Proving the ground-state spin of a seven-site cluster with 10 bonds as a hopping varies

The seven sites have one orbital each, and the 10 bonds are 1–2–3–4–5, 6–7, 1–5, 1–7, 2–7, 3–7 and 4–6. The Hamiltonian is H = −t Σ hᵢⱼ + U Σ nᵢ↑nᵢ↓ + V Σ (nᵢ − 1)(nⱼ − 1), where hᵢⱼ = Σσ (c†ᵢσ cⱼσ + h.c.) hops along a bond. Here t = 1, U = 4 and V = 1.5 on the bonds, so energies are in units of t.

Let H(λ) be this Hamiltonian with the hopping on 4–5 multiplied by λ. E(S) is the finite model's lowest energy with six electrons and total spin S. Which spin is lowest at each point of 1 ≤ λ ≤ 2.4?

Lower bounds are rounded down, intervals where the spin is proved are rounded inwards, and those that contain a crossing outwards. Percentages come from the printed intervals.

Values on a grid prove nothing in between, but each E is a minimum of functions linear in λ, and so is concave. It therefore lies above the chord through any two lower bounds, between their points, and below the straight line ⟨H(λ)⟩ of any one trial state, whose slope is that state's hopping energy on the scaled bonds per unit λ. The lower bounds below come from verified Cholesky factorizations (the numbers of multiplets are 490 for S = 0 and 588 for S = 1; 0.8 s in all), and the lines from the lowest state at each point, rounded upwards.

λ | E(0) ≥ | line above E(0) | E(1) ≥ | line above E(1) | other spins ≥
1 | −7.1676 | −6.2605 − 0.9069λ | −7.0603 | −5.8299 − 1.2303λ | −5.3451
1.5 | −7.7844 | −5.6161 − 1.4454λ | −7.7744 | −5.4468 − 1.5516λ | −5.7316
1.6 | −7.9314 | −5.5423 − 1.4931λ | −7.9312 | −5.399 − 1.5825λ | −5.8302
1.8 | −8.2378 | −5.4174 − 1.5668λ | −8.2529 | −5.3132 − 1.6331λ | −6.0460
2.4 | −9.2232 | −5.1358 − 1.703λ | −9.2664 | −5.1004 − 1.7357λ | −6.8233

The lines above E(1) from λ = 1.8 and 2.4 meet at λ ≈ 2.07407, at a height of −8.7004. The nearest rival chord, under E(0), is at −8.6879 there and clears both ends too, so S = 1 on that whole interval. Between λ = 1.5 and 1.6, the chord under E(1) minus the line −5.6161 − 1.4454λ above E(0) goes from 0.0098 to −0.00246, which gives S = 0 from 1.5 up to 1.579. Between λ = 1.8 and 1.6, the chord under E(0) minus the line −5.3132 − 1.6331λ above E(1) goes from 0.01498 to −0.00524, which gives S = 1 from 1.8 down to 1.652. The points were chosen one at a time, each near the middle of a long stretch that was still open. Using every interval's chords and the lines from its two ends, they decide this much:

point added | proved | share of the range left open
1 and 2.4 | S = 0 on (1, 1.16); S = 1 on (2.24, 2.4) | 77%
1.5 | S = 0 on (1, 1.54); S = 1 on (2.09, 2.4) | 39%
1.8 | S = 0 on (1, 1.56); S = 1 on (1.68, 2.4) | 8.6%
1.6 | S = 0 on (1, 1.6); S = 1 on (1.608, 2.4) | 0.57%

The singlet and the triplet cross somewhere in 1.600 ≤ λ ≤ 1.608. At λ = 1.6 their lines' slopes are −1.4931 and −1.5825, so raising λ favours the triplet.